Delsarte–Yudin bounds for 31 particles on the sphere S² with the Riesz repulsion 1/r⁶

N = 31 classical particles lie on the unit sphere in ℝ³, and r is the chord between two. The energy E sums 1/r⁶ over all 465 pairs, and E₀ is its minimum.

Bounds are rounded outwards (lower ones down, upper ones up). Gaps come from the printed bounds.

With t = x·y = 1 − r²/2, a pair has f(t) = 1/(2 − 2t)³. The zonal polynomials of S² are P₁ = t, P₂ = (3t² − 1)/2, P₃ = (5t³ − 3t)/2, P₄ = (35t⁴ − 30t² + 3)/8, P₅ = (63t⁵ − 70t³ + 15t)/8, P₆ = (231t⁶ − 315t⁴ + 105t² − 5)/16, … By the addition theorem, each structure factor S_k = 1 + (2/31) Σ_pairs P_k(t) is a sum of squares. For h = Σ c_k P_k,
E = 480.5 c₀ − 15.5 h(1) + Σ_pairs (f − h) + 15.5 Σ_(k≥1) c_k S_k,
so E₀ ≥ 480.5 c₀ − 15.5 h(1) if h ≤ f and c₁, c₂, … ≥ 0.

Where should h touch f? The uniform moments are ⟨t^j⟩ = 0, 1/3, 0, 1/5, 0, 1/7, 0, 1/9, 0, … If S₁ to S_m vanished, a particle's 30 partners would have Σ t^j = 31⟨t^j⟩ − 1 = −1, 28/3, −1, 26/5, −1, 24/7, −1, 22/9, −1, … up to j = m. Rule m, the Gauss or Radau quadrature for these sums, puts w partners at each root t of a polynomial. As f's derivatives are nonnegative, its Hermite interpolant there is an h ≤ f. Each has c_k ≥ 0, and proves E₀ ≥ 15.5 Σ w f. The last column is the rule's own 1 + Σ w P_(m+1)(t), which no real configuration can make negative. All entries are calculated from the unrounded t and w.
m | polynomial | t (w) | f(t) | lower bound | S_(m+1)
1 | 30t + 1 | −1/30 (30) | 0.1133 | 52 | −14
2 | (t + 1)(87t − 25) | −1 (7.47), 0.287 (22.53) | 0.01563, 0.3454 | 122 | −15
3 | 81t² + 6t − 25 | −0.594 (14.9), 0.520 (15.1) | 0.03087, 1.129 | 271 | −9.8
4 | (t + 1)(125t² − 38t − 25) | −1 (3.29), −0.320 (15.22), 0.624 (11.48) | 0.01563, 0.05431, 2.358 | 433 | −9.9
5 | 110t³ + 15t² − 60t − 3 | −0.786 (8.17), −0.050 (13.14), 0.699 (8.69) | 0.02194, 0.1081, 4.600 | 644 | −7.0
6 | (t + 1)(665t³ − 165t² − 285t + 33) | −1 (1.82), −0.602 (9.58), 0.112 (11.43), 0.738 (7.18) | 0.01563, 0.03043, 0.1784, 6.936 | 808 | −6.3
7 | 525t⁴ + 140t³ − 390t² − 60t + 33 | −0.873 (4.93), −0.395 (9.31), 0.239 (9.61), 0.762 (6.15) | 0.01902, 0.04604, 0.2837, 9.323 | 938 | −3.6
8 | (t + 1)(693t⁴ − 28t³ − 462t² + 12t + 33) | −1 (1.06), −0.759 (6), −0.272 (8.68), 0.299 (8.53), 0.772 (5.73) | 0.01563, 0.02297, 0.06080, 0.3635, 10.50 | 990.3 | −0.86
9 | 378t⁵ + 315t⁴ − 280t³ − 210t² + 30t + 15 | −0.958 (1.89), −0.712 (5.76), −0.244 (8.34), 0.308 (8.33), 0.773 (5.68) | 0.01665, 0.02493, 0.06485, 0.3775, 10.63 | 995.6 | 6.8
At m = 10, the rule has a root outside (−1, 1). Rule 9 has S₁₁ = 4.8, S₁₂ = −4.3, S₁₃ = 0.99, S₁₄ = 0.060, S₁₅ = 0.53.

For an explicit h of degree 5, round the nodes to −0.8, −0.8, 0, 0, 0.7, 0.7 (doubled where h is tangent). Calculated unrounded and shown to 3 decimals, f's divided differences are
order 0: 0.021, 0.021, 0.125, 0.125, 4.63, 4.63
order 1: 0.036, 0.129, 0.375, 6.435, 46.296
order 2: 0.117, 0.307, 8.657, 56.944
order 3: 0.237, 5.567, 68.981
order 4: 3.553, 42.276
order 5: 25.815
h = 0.021 + 0.036(t + 0.8) + 0.117(t + 0.8)² + 0.237(t + 0.8)²t + 3.553(t + 0.8)²t² + 25.815(t + 0.8)²t²(t − 0.7)
= 0.125 + 0.375t − 8.795t² − 6.469t³ + 26.787t⁴ + 25.815t⁵
= 2.551 + 7.557 P₁ + 9.444 P₂ + 8.886 P₃ + 6.123 P₄ + 3.278 P₅.
Here f − h = (t + 0.8)²t²(t − 0.7)² f⁽⁶⁾(ξ)/720 ≥ 0, h(1) = 37.839 and E₀ ≥ 639.

Rule 9 violates S₁₂ ≥ 0. Linear programs go further, with h ≤ f proved in interval arithmetic.
degree | k > 9 held at S_k ≈ 0 | nearest shells t (w) with w ≥ 0.01, uncertified | lower bound | next S_k ≤ −0.002 (k ≤ 28) | seconds
12 | 12 | −0.223 (7.7), 0.311 (8.23), 0.773 (5.67) | 996.7 | S₁₃ = −3.6 | 0.05
13 | 12, 13 | −0.091 (3.38), 0.319 (7.88), 0.773 (5.64) | 998.6 | S₁₄ = −2.4 | 0.04
14 | 12, 13, 14 | 0.078 (2.42), 0.333 (7.09), 0.774 (5.62) | 1000.3 | S₁₅ = −1.8 | 0.06
15 | 12, 13, 14, 15 | 0.199 (3.94), 0.361 (5.06), 0.774 (5.59) | 1001.8 | S₁₆ = −0.019 | 0.04
28 | 12, 13, 14, 15, 19, 23, 24 | 0.217 (4.44), 0.369 (4.47), 0.774 (5.59) | 1002.0 | – | 0.08

The best of 1000 numerical descents has, numerically, the point group C3v, 9 kinds of site and the Delaunay coordinations 5 (×12), 6 (×19), with t from −1 to 0.803. Its verified energy gives 1002.0 ≤ E₀ ≤ 1049.2. Relative to the upper bound, the gap is 95% at degree 1, 88% at 2, 74% at 3, 59% at 4, 39% at 5, 23% at 6, 11% at 7, 5.6% at 8, 5.1% at 9, 5.0% at 12, 4.8% at 13, 4.7% at 14, 4.5% at 15 and 4.5% at 28.

Of the remaining gap of 47.2, Σ (f − h) supplies 50.1% (all shares are uncertified, and from unrounded values). Here the trial's pairs are assigned to the relaxed optimum's nearest shell in t, for the first 7 of 9:
r | partners, relaxed | partners, trial | share of gap
0.672 | 5.59 | 5.61 | 47.5%
1.123 | 4.47 | 4.65 | 1.4%
1.252 | 4.44 | 4.26 | 0.3%
1.519 | 0.33 | 1.55 | 0.1%
1.583 | 6.21 | 4.06 | under 0.1%
1.685 | 2.32 | 3.1 | under 0.1%
1.859 | 1.36 | 1.55 | 0.1%
The S_k supply 49.9%, with 10.9% from those that the next table leaves out. Forbidding P_k at degree 28 adds the last column to the relative gap. A 0 means zero within the solvers' tolerance.
k | c_k | relaxed S_k | trial S_k | share of gap | loss
1 | 17.4 | 0 | 0.00016 | 0.1% | 94%
2 | 23.9 | 0 | 7.0×10⁻⁵ | 0.1% | 88%
6 | 11.5 | 0 | 0.016 | 6.0% | 28%
7 | 6.23 | 0 | 0.017 | 3.5% | 16%
8 | 2.58 | 0 | 0.12 | 10.3% | 4.4%
9 | 0.604 | 0 | 0.73 | 14.4% | 0.14%
10 | 0 | 8.2 | 6.5 | 0% | 0
11 | 0 | 0.52 | 0.61 | 0% | 0
12 | 0.202 | 0 | 0.70 | 4.6% | 0.28%

No slack term can exceed the gap, so a ground state has every r ≥ 0.47 (by interval bounds on the last f − h; the trial's least is 0.628) and S₁ ≤ 47.2/(15.5c₁) ≤ 0.18, or |Σx| ≤ 2.4.